Finite-size gap criteria for a qutrit chain with a matrix-product ground state

On an infinite chain with the states |0⟩, |1⟩, |2⟩, Ω has amplitudes ⋯A(s₁)A(s₂)⋯, where
A(0) = [[0,1], [−1,1]]
A(1) = [[1,1], [0,1]]
A(2) = [[1,−1], [−1,1]]
In H = Σhᵢ, each h projects 2 adjacent sites on the kernel of their density matrix in Ω. Bound the bulk gap Δ.

All bounds are rounded outwards (lower ones down, upper ones up). The percentage width comes from the printed bounds.

The entries of A(s₁)A(s₂) give the 2-site states that occur in Ω:
(1,1): −|00⟩ − |02⟩ − |10⟩ + |11⟩ + |20⟩ + |21⟩ + 2|22⟩
(1,2): |00⟩ + |01⟩ + |02⟩ + 2|10⟩ + 2|11⟩ − 2|22⟩
(2,1): −|00⟩ − |01⟩ − 2|02⟩ − |10⟩ − |12⟩ − |20⟩ − |21⟩ − 2|22⟩
(2,2): 2|02⟩ + |10⟩ + |11⟩ + |12⟩ + 2|22⟩
They span 4 of 9 dimensions. Products of length 2 span all 2×2 matrices and 3 sites have exactly 4 zero-energy states. So on any longer stretch those differ only by their end indices, and Ω is the infinite chain's only one. The range of h is the orthogonal complement, spanned by these vectors:
|20⟩ − |21⟩
|00⟩ − |02⟩ + |10⟩ − |12⟩ − |20⟩ + |22⟩
|01⟩ − |02⟩ + 2|12⟩ − |20⟩
|00⟩ − 2|01⟩ − |02⟩ + |10⟩ + |12⟩ + |20⟩
2|00⟩ − 2|10⟩ + |11⟩ + |12⟩ − |20⟩

H² is H plus anticommutators, and only those of overlapping terms can be negative. Projectors obey {h₁,h₂} ≥ −c(h₁ + h₂), where c² is the largest eigenvalue x < 1 of h₁h₂. Its distinct blocks with such an x above 0:
On the 27 states connected to |000⟩ h₁ and h₂ have ranks 15 and 15; x = 0.8504
So c ≤ 0.923: H² ≥ (1 − 2c)H has coefficient −0.846 and fails.

Finite-size criteria. Let εₘ be the least nonzero level of m consecutive terms. Here ε₅ ≥ 0.0503, so for weights wⱼ the translates of (Σwⱼhⱼ)² sum to at least ε₅(Σwⱼ)²H/5, by Cauchy–Schwarz. That sum counts the products of terms n apart with weight qₙ = Σwⱼwⱼ₊ₙ. Compared with q₁H², it lacks only products of commuting terms, which are ≥ 0, and h² = h bounds its excess.
Knabe's flat weights: w = (1, 1, 1, 1, 1), q = (5, 4, 3, 2, 1), so 4H² + H ≥ (5²/5)·0.0503H, which is empty unless ε₅ > 1/5.
Gosset and Mozgunov's j(m + 1 − j): w = (5, 8, 9, 8, 5), q = (259, 224, 154, 80, 25), so 224H² + 35H ≥ (35²/5)·0.0503H, which is empty unless ε₅ > 1/7.

The transfer map E(X) = ΣA(s)XA(s)ᵀ is [[2,0,0,3], [−1,2,0,1], [−1,0,2,1], [2,−2,−2,3]] on X₁₁,X₁₂,X₂₁,X₂₂. From (x − 2)(x − 5)(x² − 2x + 4) = 0 its top eigenvalue is λ = 5, with left eigenvector L = [[10,−6], [−6,9]] and right R = diag(1, 1). The next in modulus is 2, so the correlation length is 1.09.

One site has density matrix [[16,13,14], [13,17,15], [14,15,62]]/95. A single mode Σₓe^(ikx)(Oₓ − ⟨O⟩)Ω is orthogonal to Ω, so Δ is at most its energy f/S, where f and S are the Fourier sums over all x of ⟨O₀†HOₓ⟩ and of the connected Cₓ = ⟨O₀†Oₓ⟩. Cₓ and S come from unrounded values:
O | ⟨O⟩ | C₀, C₁, C₂ | f | k | S | Δ ≤
|0⟩⟨0| | 16/95 | 0.140, 67/9025, 0.00616 | 0.1699 − 0.02734 cos k | 0 | 0.1680 | 0.849
|0⟩⟨1| | 13/95 | 0.160, 154/9025, 0.00612 | 0.193 − 0.0192 cos k | 0 | 0.208 | 0.836
|0⟩⟨2| | 14/95 | 0.631, 14/1805, 0.00944 | 0.633 − 0.0919 cos k | 0 | 0.703 | 0.770
|1⟩⟨0| | 13/95 | 0.150, 154/9025, 0.00612 | 0.17165 − 0.021056 cos k | 0 | 0.19790 | 0.761
|1⟩⟨1| | 17/95 | 0.147, 376/9025, 0.00966 | 0.1264 − 0.01507 cos k | 0 | 0.2381 | 0.468
|1⟩⟨2| | 3/19 | 0.628, 12/1805, 3/9025 | 0.816 + 0.00929 cos k | 0 | 0.652 | 1.27
|2⟩⟨0| | 14/95 | 0.147, 14/1805, 0.00944 | 0.1108 + 0.001113 cos k | 0 | 0.2193 | 0.511
|2⟩⟨1| | 3/19 | 278/1805, 12/1805, 3/9025 | 0.1233 + 0.02193 cos k | π | 0.1399 | 0.725
|2⟩⟨2| | 62/95 | 0.227, 868/9025, 0.0440 | 0.1417 + 0.06315 cos k | 0 | 0.4943 | 0.415
Optimizing a plane wave of one tensor B that replaces the A's on 1, 2, 3, 4, 5 sites (8, 24, 72, 216, 648 parameters, 2 s) gives Δ ≤ 0.0586, 0.0518, 0.0512, 0.0511, 0.0510 at k = 0.

The lower bounds from each length follow, but no length makes a finite-size criterion positive. A semidefinite program also finds a γ for which H² − γH splits into positive m-term pieces and positive distant products, so Δ ≥ γ.
m | largest matrix | εₘ ≥ | unknowns in the program | γ | seconds
2 | 27 | 0.0778 | 15 | fails (≈ −0.32) | <0.01
3 | 81 | 0.0609 | 276 | 0.0303 | 0.07
4 | 243 | 0.0528 | 3003 | 0.0486 | 9
5 | 729 | 0.0503 | – | not run | 0.4

So 0.0486 ≤ Δ ≤ 0.0510, a width of 4.7% of the upper bound.

Multiplying A(2) by t and rebuilding h gives these brackets, from γ on 3 terms and B on 4 sites:
t | correlation length | Δ
1/3 | 2.95 | 0 to 0.00922
1/2 | 2.37 | 0 to 0.0220
1 | 1.09 | 0.0303 to 0.0511
2 | 0.473 | 0.0762 to 0.0770
3 | 0.344 | 0.0914 to 0.0916